Bottom of the lowest band, from local energies, in a rhombohedral lattice with space group R3̄c

A particle in the infinite continuum has H = −∇² + V, where

V = −2.5 C₁ − 3 C₂
C₁ = cos(x + 4z) + cos(y − 4z) + cos(x − y − 4z)
C₂ = [sin(2x − y) − sin(x − 2y) − sin(x + y)] sin 3z

The coordinates are the phases bᵢ·r of the conventional cell's reciprocal basis, so ∇² = ∂x² + ∂x∂y + ∂y² + 0.1∂z², with energies in units of ħ²b₁²/2m. Reciprocal vectors G = (h, j, l) have integer entries with j + l − h divisible by 3, and |G|² = h² + hj + j² + 0.1l². Bound the least energy E₀, which is measured from V's mean.

Bounds are rounded outwards (lower ones down, upper ones up). Percentages come from the printed numbers.

Term by term V ≥ −(2.5×3 + 3×3) = −16.5, and subdividing the cell proves V ≥ v = −8.58. To improve on E₀ ≥ −8.58, write H = (∇ + ∇S)†·(∇ + ∇S) + ε, with S real and periodic. Here ε = V + ∇²S − |∇S|² is the local energy of exp(−S). The first term is nonnegative and annihilates exp(−S), so min ε ≤ E₀ ≤ max ε (Barta).

Build S from C₁ and C₂. Each symmetrized wave C below has −∇²C = tC, so its coefficient in ∇Cᵢ·∇Cⱼ is that in CᵢCⱼ times (tᵢ + tⱼ − t)/2.

wave | t | size at most
C₁ | 2.6 | 3
C₂ | 3.9 | 3
C₃ = cos(2x − y) + cos(x − 2y) + cos(x + y) | 3 | 3
C₄ = cos 6z | 3.6 | 1
C₅ = [cos(2x − y) + cos(x − 2y) + cos(x + y)] cos 6z | 6.6 | 3
C₆ = cos(3x − 2y − z) − cos(3x − y + z) − cos(2x − 3y − z) + cos(2x + y + z) + cos(x − 3y + z) − cos(x + 2y − z) | 7.1 | 6
C₇ = cos(x − 8z) + cos(y + 8z) + cos(x − y + 8z) | 7.4 | 3
C₈ = cos 3x + cos 3y + cos(3x − 3y) | 9 | 3
C₉ = cos(2x + 8z) + cos(2y − 8z) + cos(2x − 2y − 8z) | 10.4 | 3
C₁₀ = cos(3x − 2y − 7z) − cos(3x − y + 7z) − cos(2x − 3y − 7z) + cos(2x + y + 7z) + cos(x − 3y + 7z) − cos(x + 2y − 7z) | 11.9 | 6
C₁₁ = cos(4x − 2y) + cos(2x − 4y) + cos(2x + 2y) | 12 | 3
C₁₂ = cos(3x + 6z) + cos(3y − 6z) + cos(3x − 3y − 6z) | 12.6 | 3
C₁₃ = cos(3x − 6z) + cos(3y + 6z) + cos(3x − 3y + 6z) | 12.6 | 3
C₁₄ = [cos(4x − 2y) + cos(2x − 4y) + cos(2x + 2y)] cos 6z | 15.6 | 3

C₁² = 3/2 + C₃ + C₇ + (1/2) C₉, so |∇C₁|² = 39/10 + (11/10) C₃ − (11/10) C₇ − (13/10) C₉
C₁C₂ = −(1/4) C₆ + (1/4) C₁₀, so ∇C₁·∇C₂ = (3/40) C₆ − (27/40) C₁₀
C₂² = 3/4 − (1/2) C₃ − (3/4) C₄ + (1/2) C₅ + (1/2) C₈ − (1/4) C₁₁ − (1/4) C₁₂ − (1/4) C₁₃ + (1/4) C₁₄, so |∇C₂|² = 117/40 − (6/5) C₃ − (63/40) C₄ + (3/10) C₅ − (3/10) C₈ + (21/40) C₁₁ + (3/5) C₁₂ + (3/5) C₁₃ − (39/40) C₁₄

For S = s₁C₁ + s₂C₂, ε has mean −3.9 s₁² − 2.925 s₂², and its terms include C₁ times −2.5 − 2.6 s₁ and C₂ times −3 − 3.9 s₂.

The coefficients −25/26 and −10/13 would make ∇²S cancel V. Tuned for a term-by-term estimate, S = −0.29 C₁ − 0.28 C₂ gives
ε = −0.55731 − 1.746 C₁ − 1.908 C₂ + 0.00157 C₃ + 0.12348 C₄ − 0.02352 C₅ − 0.01218 C₆ + 0.09251 C₇ + 0.02352 C₈ + 0.10933 C₉ + 0.10962 C₁₀ − 0.04116 C₁₁ − 0.04704 C₁₂ − 0.04704 C₁₃ + 0.07644 C₁₄.
The waves add up to at most 13.203 in size, so E₀ ≥ −13.77, which is no better than v.

Tuned for the true minimum, S = −0.41 C₁ − 0.42 C₂ gives
ε = −1.17156 − 1.434 C₁ − 1.362 C₂ + 0.02677 C₃ + 0.27783 C₄ − 0.05292 C₅ − 0.02583 C₆ + 0.18491 C₇ + 0.05292 C₈ + 0.21853 C₉ + 0.23247 C₁₀ − 0.09261 C₁₁ − 0.10584 C₁₂ − 0.10584 C₁₃ + 0.17199 C₁₄.
At (0, 0, 0), ε ≈ −4.30, and subdivision proves −4.50 ≤ ε ≤ 4.4 everywhere.

Since min ε is concave in S, it can be maximized numerically, and then proved by subdivision. The listed waves join S in order of their terms' sizes in the last ε above. The shortfall is measured from the upper end of −3.403 ≤ E₀ ≤ −3.402, which Ritz's method and a Schur complement give in 555 fully symmetric functions (the ground state is positive, so it has that symmetry).

waves in S | rounded coefficients of C₁, C₂ | E₀ ≥ | relative shortfall | time
C₁ and C₂ | −0.41, −0.42 | −4.50 | 32% | 1.2 s
+ C₉, C₁₀ | −0.50, −0.43 | −4.19 | 23% | 0.9 s
+ C₇, C₁₂, C₁₄ | −0.54, −0.48 | −4.02 | 18% | 1.0 s
+ C₃, C₄, C₅, C₆, C₈, C₁₁, C₁₃ | −0.58, −0.52 | −3.76 | 11% | 0.99 s

Add one wave to C₁ and C₂ and optimize again, for six of the twelve others. C₇ with a rounded coefficient of −0.0098 gives E₀ ≥ −4.43 (removing 6.4% of the shortfall), C₉ with 0.015 gives −4.21 (26%), C₁₀ with −0.0064 gives −4.47 (2.7%), C₁₂ with −0.0072 gives −4.44 (5.5%) and C₁₄ with 0.0070 gives −4.36 (13%). C₁₃ removes little or nothing.

Second-order perturbation theory gives −2.5²×(3/2)/2.6 − 3²×(3/4)/3.9 ≈ −5.337, which is provably too low, by about 57% of |E₀|.